Heat-bath dynamics of the paths of a 3-state Markov chain

A doubly infinite sequence of the letters a, b, c is a stationary Markov chain, whose transition matrix is [[1,3,0], [1,0,3], [2,1,1]]/4. At rate 1 each site is redrawn given all the others. Bound the generator's gap Δ in equilibrium.

All bounds are rounded outwards (lower ones down, upper ones up). The percentage width comes from the printed bounds, as does the percentage after “at least”, which is rounded down.

Minus the generator is H = Σhᵢ, with projectors hᵢ = 1 − (conditional average over site i). In each context, with a dot for that site, the odds of a:b:c are
1:3:0 in a·a
1:0:6 in b·a
1:0:1 in b·b
2:1:2 in c·a
6:0:1 in c·b
0:3:1 in c·c
Elsewhere its value is forced.
The moves connect all fillings of 4 or more sites, so only constants are invariant.

Path coupling gives Δ ≥ κ if a one-site difference between two copies always heals faster, by κ, than it spreads. The same update rule extends to forbidden configurations, so the copies may pass through those. The difference heals at rate 1, and spreads at the total variation by which it shifts a neighbour's law. When the site beyond is a, b, c, that is:
difference | left | right | worst total
a/b | 3/4, 5/14, 16/35 | 6/7, 1/2, 1 | 7/4
a/c | 1/4, 1/7, 11/20 | 11/20, 1/7, 1/4 | 11/10
b/c | 1, 1/2, 6/7 | 16/35, 5/14, 3/4 | 7/4
So κ = 1 − 7/4 = −3/4, which fails.

H² is H plus anticommutators, and only nearby ones can be negative. They obey {hᵢ,hⱼ} ≥ −c(hᵢ + hⱼ), with c the largest canonical correlation below 1 between the two sites, given the rest. The leading cases, one for each nonzero value:
context | joint weights | c²
a··a | [[1,3,0], [3,0,18], [0,0,0]] | 87/112
a··b | [[1,0,0], [3,0,3], [0,0,0]] | 3²/(1·6·4·3) = 1/8
b··a | [[1,3,0], [0,0,0], [6,3,6]] | 71/280
b··b | [[1,0,0], [0,0,0], [6,0,1]] | 1²/(1·7·7·1) = 1/49
c··a | [[2,6,0], [1,0,6], [2,1,2]] | 1225x² − 861x + 36 = 0, x = 0.658
So c ≤ 0.882: H² ≥ (1 − 2c)H has coefficient −0.764 and fails.

The transfer matrix on a, b, c is [[1,3,0], [1,0,3], [2,1,1]]/4. From (x − 1)(16x² + 8x + 3) = 0 its top eigenvalue is 1, with eigenvector (1, 1, 1). So P(aa) = 1/12, P(ab) = 1/4, P(ba) = 1/12, P(bc) = 1/4, P(ca) = 1/6, P(cb) = 1/12, P(cc) = 1/12.

Upper bounds. A test function Σₓe^(ikx)uₓ gives Δ ≤ f/S, its Dirichlet form over its variance, per site. Below, [w] is 1 where the string w occurs and 0 elsewhere. For u = [b] at k = π, f sums probability × rate × |change|² over one direction of each move that contributes: a(b→a)a 1/16 × 1/4 × 1; c(b→a)a 1/48 × 2/5 × 1; c(c→b)a 1/24 × 1/5 × 1; c(c→b)c 1/48 × 3/4 × 1. S is the Fourier sum of the covariances at all distances. The best few distinct bounds from each length of string, with k the best multiple of π/2 or π/3 for each u:
u | mean | covariance at distance 0, 1, … | k | S | f | Δ ≤
[a] | 1/3 | 2/9, −1/36, −1/36 | 2π/3 | 14/43 | 241/2240 | 0.331
[b] | 1/3 | 2/9, −1/9, 1/72 | π | 14/33 | 23/480 | 0.113
[a] − [b] | 0 | 2/3, −1/4, 0 | 2π/3 | 134/129 | 1367/6720 | 0.196
[a] − [c] | 0 | 2/3, 0, −1/8 | 2π/3 | 122/129 | 257/672 | 0.405
[ab] | 1/4 | 3/16, −1/16, −1/64 | 2π/3 | 217/688 | 29/448 | 0.206
[ca] | 1/6 | 5/36, −1/36, −1/36 | 2π/3 | 125/516 | 43/420 | 0.423
[abc] | 3/16 | 39/256, −9/256, −9/256 | π | 339/2816 | 69/1792 | 253/791
[bca] | 1/8 | 7/64, −1/64, −1/64 | 2π/3 | 131/688 | 37/640 | 0.304
Optimizing u on 2, 3, 4, 5, 6 sites (4, 9, 20, 45, 101 parameters, 0.1 s) gives Δ ≤ 0.0752, 0.0505, 0.0485, 0.0480, 0.0478 at k = 5π/6, π, π, π, π.

Lower bounds. Let εₘ be the least nonzero level of m consecutive terms with the worst fixed boundary. Terms more than 1 apart commute, so their products are ≥ 0, and ‖h‖ ≤ 1. Squaring the block and adding its translates, as Knabe did, then gives Δ ≥ (mεₘ − 1)/(m − 1), which no length below makes positive. A semidefinite program also finds a γ for which H² − γH splits into positive m-term pieces and positive distant products, so Δ ≥ γ.
m | largest matrix | εₘ ≥ | that boundary | unknowns in the program | γ | seconds
2 | 7 | 0.1186 | a…a | 8 | fails (≈ −0.64) | 0.03
3 | 16 | 0.0258 | a…a | 62 | fails (≈ −0.038) | 0.05
4 | 36 | 0.0218 | a…b | 366 | 0.0142 | 0.2
5 | 81 | 0.0229 | a…c | 1983 | 0.0395 | 4
6 | 182 | 0.0284 | a…c | – | not run | 0.07
7 | 409 | 0.0289 | a…b | – | not run | 0.4

So 0.0395 ≤ Δ ≤ 0.0478, a width of 17% of the upper bound. The level ε₇ ≤ 0.0290, with 12, 23, 12, 6, 12, 23, 12% of its energy on successive terms (averaged over its degenerate states), lies at least 26% below Δ: the ends put it inside the bulk gap.